The one-dimensional soft-Coulomb model of [He–H–He–H]²⁺

Four electrons on a continuous line repel by w(r) = 1/√(r² + 2.25), in atomic units. Fixed nuclei of charges 2, 1, 2 and 1 at x = −3.5, −1, 1 and 3.5 attract each with v(x) = −2/√((x + 3.5)² + 2.25) − 1/√((x + 1)² + 2.25) − 2/√((x − 1)² + 2.25) − 1/√((x − 3.5)² + 2.25). E is the lowest singlet, and E′ the lowest triplet. Nuclear repulsion is not included.

Bounds, including those on v, orbital energies and Onsager's cost, are rounded outwards (lower ones down, upper ones up). Gaps and the percentage recovered come from the printed numbers.

Cutting the line at ±13 with Neumann conditions can only lower E, and v ≥ −0.494 outside. With one, two, three or four electrons out there, their repulsion dropped and the rest bounded as below, the energy is at least −5.591 − 0.494 = −6.085, −4.188 − 2 × 0.494 = −5.176, −2.317 − 3 × 0.494 = −3.799 or −4 × 0.494 = −1.976. So a lower bound for |x| < 13 holds on the whole line, up to −6.085.

At the nuclei, v(−3.5) = −4/3 − 1/√8.5 − 2/√22.5 − 1/√51.25 = −2.238, v(−1) = −2/√8.5 − 2/3 − 2/√6.25 − 1/√22.5 = −2.363, v(1) = −2/√22.5 − 1/√6.25 − 4/3 − 1/√8.5 = −2.498 and v(3.5) = −2/√51.25 − 1/√22.5 − 2/√8.5 − 2/3 = −1.843. Inside the cuts, orbitals 1 to 6 have energies of at least −2.317, −2.060, −1.777, −1.491, −1.218, −0.987. Dropping w gives E ≥ −2 × 2.317 − 2 × 2.060 = −8.754.

Onsager: w is positive definite, so the four electrons with countercharges 1.2, 0.9, 1.2 and 0.6 at −3.5, −1, 1 and 3.5 have energy ≥ 0, self-terms included. In place of their repulsion, v becomes −0.8/√((x + 3.5)² + 2.25) − 0.1/√((x + 1)² + 2.25) − 0.8/√((x − 1)² + 2.25) − 0.4/√((x − 3.5)² + 2.25), at a cost of ½(4 + 1.2² + 0.9² + 1.2² + 0.6²)w(0) + 1.08w(2) + 1.8w(2.5) + 1.98w(4.5) + 0.72w(7) ≤ 4.251. The new levels inside the cuts give E ≥ −2 × 0.754 − 2 × 0.623 − 4.251 = −7.005, recovering 82% of w's effect (about 2.13).

A preliminary trial state gives E ≤ −6.62. Bazley's inequality w ≥ P[P(w + c)⁻¹P]⁻¹P − c holds for any projection P and shift c > 0. If P keeps the orbital products with energy under the cutoff −6.62 + 6c, all others stay at or above −6.62, and a finite matrix gives the bound. Projected singly, the pairs in the orbitals (1,1,2,2), even or odd under exchange, would trade means for harmonic means:
pair | number | ⟨w⟩ | 1/⟨1/(w + 0.02)⟩ − 0.02
(1,1) even | 1 | 0.488 | 0.441
(1,2) odd | 3 | 0.389 − 0.078 ≈ 0.311 | 0.282
(1,2) even | 1 | 0.389 + 0.078 ≈ 0.467 | 0.412
(2,2) even | 1 | 0.404 | 0.322
First order is about −8.754 + 0.488 + 3 × 0.311 + 0.467 + 0.404 ≈ −6.462. The cutoff −6.5 keeps 106 singlets and gives −6.629. The best trial state's main configurations in the first eight orbitals have these uncertified weights.
orbitals | energy | in that matrix's lowest state | in the best trial state
(1,1,2,2) | −2 × 2.317 − 2 × 2.060 = −8.754 | 0.7364 | 0.7339
(1,2,2,3) | −2.317 − 2 × 2.060 − 1.777 = −8.214 | 0.1175 | 0.1173
(1,1,2,4) | −2 × 2.317 − 2.060 − 1.491 = −8.185 | 0.1093 | 0.1105
(1,1,3,3) | −2 × 2.317 − 2 × 1.777 = −8.188 | 0.0133 | 0.0137
(1,1,2,3) | −2 × 2.317 − 2.060 − 1.777 = −8.471 | 0.0050 | 0.0048
(1,2,3,4) | −2.317 − 2.060 − 1.777 − 1.491 = −7.645 | 0.0032 | 0.0033
(1,1,2,6) | −2 × 2.317 − 2.060 − 0.987 = −7.681 | 0.0026 | 0.0027
all others | – | 0.0127 | 0.0138

Rayleigh–Ritz with walls at ±13 gives upper bounds, and gaps are relative to w's effect, 2.13.
c | cutoff | Neumann states | lower | upper | gap | time
0.02 | −6.5 | 106 | −6.6288 | −6.6252 | 0.17% | 0.12 s
0.15 | −5.72 | 305 | −6.6267 | −6.6255 | 0.056% | 0.24 s
0.3 | −4.82 | 834 | −6.62603 | −6.62568 | 0.016% | 0.81 s
With fewer states, Neumann cuts at ±5 give −6.735 inside but only −7.437 outside, and walls there give −6.501. Neumann cuts at ±7 give −6.630 inside and −6.619 outside, and walls there give −6.622. Altogether −6.62603 ≤ E ≤ −6.62568.

The same method encloses the other state.
state | bound without w (inside the cuts) | main orbitals and weight | lower | upper | minus E
lowest triplet | −8.471 | (1,1,2,3), 75% | −6.45506 | −6.45467 | [0.17062, 0.17136]

Moving the four nuclei gives:
spacings | nuclear repulsion | that plus E | E′ − E
1.5, 1, 1.5 | 2w(1) + 4w(1.5) + 5w(2.5) + 2w(4) = 5.1782 | [−2.62403, −2.62340] | [0.28156, 0.28289]
2, 1.5, 2 | 2w(1.5) + 4w(2) + 5w(3.5) + 2w(5.5) = 4.2067 | [−2.96903, −2.96858] | [0.21828, 0.21983]
2.5, 2, 2.5 | 2w(2) + 4w(2.5) + 5w(4.5) + 2w(7) = 3.505453 | [−3.12058, −3.12022] | [0.17062, 0.17136]
3, 2.5, 3 | 2w(2.5) + 4w(3) + 5w(5.5) + 2w(8.5) = 2.9873 | [−3.17860, −3.17795] | [0.13856, 0.14020]
4, 3.5, 4 | 2w(3.5) + 4w(4) + 5w(7.5) + 2w(11.5) = 2.2877 | [−3.1848, −3.1832] | [0.1023, 0.1053]
The total falls at each step outwards.